Bounds on the magnetization of the Hubbard model on the Lieb ladder at n = 1

Spin-½ electrons move on an infinite one-dimensional lattice with sites A, B, C, D and E in each cell. Each cell's bonds, with the far end's cell offset in brackets, are of two types:
  α: A–C, B–D, C–A(1), D–B(1)
  β: A–E, B–E
Coordination numbers are 3 for A and B, and 2 for C, D and E.

  H = −Σ_bonds t T_ij + Σ_sites (U/2) q_i²,

with T_ij = Σ_σ (c†_iσ c_jσ + h.c.) and q_i = n_i − 1. Here t = 1 and U = 4. There is n = 1 electron per site. Let m be twice the total Sᶻ per site, and e(m) the lowest energy per site at that m. How large can m be in a ground state, with and without a field term −b m?

Bounds are rounded outwards (lower ones down, upper ones up), the lines' intercepts down and trial values Φ up; a tiny safety margin can shift even round values. Percentages come from the printed numbers, and the percentage of saturation is rounded up.

Lower bounds come from Anderson's argument. In a symmetry-averaged state equivalent terms have equal means, so one cell of H − 2bSᶻ has the same mean as any cluster operator h with the same total coefficient for each type of term. That mean is at least the lowest level of h over all particle numbers. The equivalent sites are A ~ B and C ~ D. The coefficients are optimized on the sites C0 A1 C1 E1, and then on A0 B0 C0 D0 E0 A1 B1 E1, in 7 s a point. Sites are named by position, so B1 is site B of cell 1. Upper bounds are from matrix-product states of bond dimension up to 56. The gap between the two is given relative to the energy 0.625 that the lowest trial state gains over uncorrelated sites, filled at random so as to minimize just the on-site terms. These have energy 0.

At m = 1/5, with sites numbered from 1 as listed, the coefficients on four sites, at b = 0, round to
  h = −4(T_12 + T_23)/2 − 2 T_24 + 4 q_2² + 4(q_1² + q_3²)/2 + 2 q_4².
With 0, 1, 2, … electrons the lowest levels are about 10.00, 3.39, −1.12, −2.69, −4.000, −2.69, −1.12, 3.39, 10.00. The proved minimum gives e ≥ −4.0001/5 ≥ −0.801.

At m = 13/15, the coefficients on four sites, at b = 1.323, round to
  h = −4(T_12 + T_23)/2 − 2 T_24 + 4 q_2² + 4(q_1² + q_3²)/2 + 2 q_4² − 5.292 Sᶻ_2 − 5.292(Sᶻ_1 + Sᶻ_3)/2 − 2.646 Sᶻ_4.
The levels are about 10.00, 1.17, −2.15, −5.47, −6.615, −5.47, −2.15, 1.17, 10.00. The proved minimum gives e ≥ [−6.6151 + 1.323 × 13/3]/5 ≥ −0.177.

The table's other lower bounds, including all those on 8 sites, come from separate certificates that are not shown. Unless stated otherwise, what follows uses the better lower bound in each row. Full polarization is m = 1. Each certificate holds at every m, as a line of slope b below e(m).
m | lower bound, 4 sites | lower bound, 8 sites | upper bound | gap | the better bound's line
0 | −0.801 | −0.798 | −0.620 | 28% | −0.798
1/5 | −0.801 | −0.769 | −0.625 | 23% | −0.801 + 0.16m
2/5 | −0.783 | −0.657 | −0.533 | 20% | −0.93 + 0.681m
3/5 | −0.530 | −0.466 | −0.382 | 13% | −1.135 + 1.115m
4/5 | −0.265 | −0.239 | −0.201 | 6.1% | −1.194 + 1.193m
13/15 | −0.177 | −0.160 | −0.136 | 3.8% | −1.194 + 1.193m
The fully polarized state is a single product state, with e(1) = 0 exactly.

Without a field, no line may lie above a trial energy at the ground state's m. Here the state with m = 1/5 reaches −0.625, so m ≤ (−0.625 + 0.930)/0.681 ≤ 0.45. That is 45% of saturation at most. The lattice is bipartite and half filled, so Lieb's theorem gives finite periodic samples a ground state with m up to 1/5, from sublattices of 3 and 2 sites per cell. By convexity and spin reversal e(0) is the minimum, so full polarization costs at least 0.000 + 0.625 = 0.625 and at most 0.000 + 0.798 = 0.798 per site. To beat the state with m = 13/15, saturation needs b ≥ (0.000 + 0.136)/(2/15) ≥ 1.020.

In a field, m minimizes e − bm. A line a + sm and a trial value Φ of e − bm then require a + (s − b)m ≤ Φ.
  At b = 0.2 the state with m = 1/5 reaches −0.665, so m ≤ (−0.665 + 1.135)/(1.115 − 0.2) ≤ 0.52.
  At b = 0.5 the state with m = 2/5 reaches −0.733, so m ≤ (−0.733 + 1.135)/(1.115 − 0.5) ≤ 0.66.
  At b = 0.7 the state with m = 2/5 reaches −0.813, so m ≥ (−0.813 + 0.801)/(0.16 − 0.7) ≥ 0.02 and m ≤ (−0.813 + 1.194)/(1.193 − 0.7) ≤ 0.78.
  At b = 1 the state with m = 13/15 reaches −1.002, so m ≥ (−1.002 + 0.801)/(0.16 − 1) ≥ 0.23.

Convexity also brackets the field that holds a given m between chords (lower limits under 0.01 are left out):
  m = 1/5: b ≤ (−0.201 + 0.769)/0.6 ≤ 0.95
  m = 2/5: b ≤ (0.000 + 0.657)/0.6 ≤ 1.10
  m = 3/5: b ≥ (−0.466 + 0.625)/0.4 ≥ 0.39 and b ≤ (0.000 + 0.466)/0.4 ≤ 1.17
  m = 4/5: b ≥ (−0.239 + 0.533)/0.4 ≥ 0.73 and b ≤ (0.000 + 0.239)/0.2 ≤ 1.20
  m = 13/15: b ≥ (−0.160 + 0.382)/(4/15) ≥ 0.83 and b ≤ (0.000 + 0.160)/(2/15) ≤ 1.20